A Delsarte–Yudin test of the axes through a regular simplex with 16 vertices as a ground state of −ln r on ℝP¹⁴

N = 16 undirected axes in ℝ¹⁵ act as classical particles. Two at an angle θ have the distance r = sin θ. The energy E sums −ln r over all 120 pairs, and E₀ is its minimum. The candidate is the axes through the vectors in ℝ¹⁶ with 1 entry 15 and 15 entries −1, normalized, in the hyperplane of zero sum.

Bounds are rounded outwards (lower ones down, upper ones up).

Each has squared length 240. Moving j of the positive entries, in C(1, j) C(15, j) ways, lowers the dot product by 256j, so the inner product of the unit vectors is 1 − (16/15)j. For axes these inner products are squared.

With t = cos²θ, a pair has f(t) = −½ ln(1 − t). The zonal polynomials of ℝP¹⁴ are P₁ = (15t − 1)/14, P₂ = (323t² − 102t + 3)/224, P₃ = (3059t³ − 1995t² + 285t − 5)/1344, … Decimals are calculated from unrounded values, and then rounded.
t | partners n | f | P₁ | P₂ | P₃
1/225 | 15 | 0.002227175 | −1/15 | 577/50625 | −0.0028069
So E/N = ½ Σ n f = 0.01670381. The candidate's structure factors S_k = 1 + Σ n P_k are S₁ = 0, S₂ = 3952/3375, S₃ = 0.95790, so it's a 1-design. Any configuration's S_k are sums of squares, and for h = Σ c_k P_k,
2E/N = 16c₀ − h(1) + Σ n (f − h) + Σ_(k≥1) c_k S_k.
A bound needs h ≤ f and c₁, c₂, … ≥ 0.

Equality needs h to touch f at the candidate's value of t, tangentially. That takes degree 1, which the design's strength covers. At t = 1/225, f = 0.002227175 and f′ = 0.5022321, so the tangent is h = 0.03347718 + 0.46875 P₁. The slack f − h = (t − 1/225)² f⁽²⁾(ξ)/2 is nonnegative, like every derivative of f.

Hence E₀/N ≥ (16c₀ − h(1))/2 ≈ (16 × 0.03347718 − 0.5022272)/2. Both slack sums vanish exactly on the candidate, so it is a ground state, and 0.016703 ≤ E₀/N ≤ 0.016704. Newton's products have no negative coefficient on P₁, P₂, …, so the proof works for every f with nonnegative derivatives: the candidate is universally optimal in Cohn and Kumar's sense.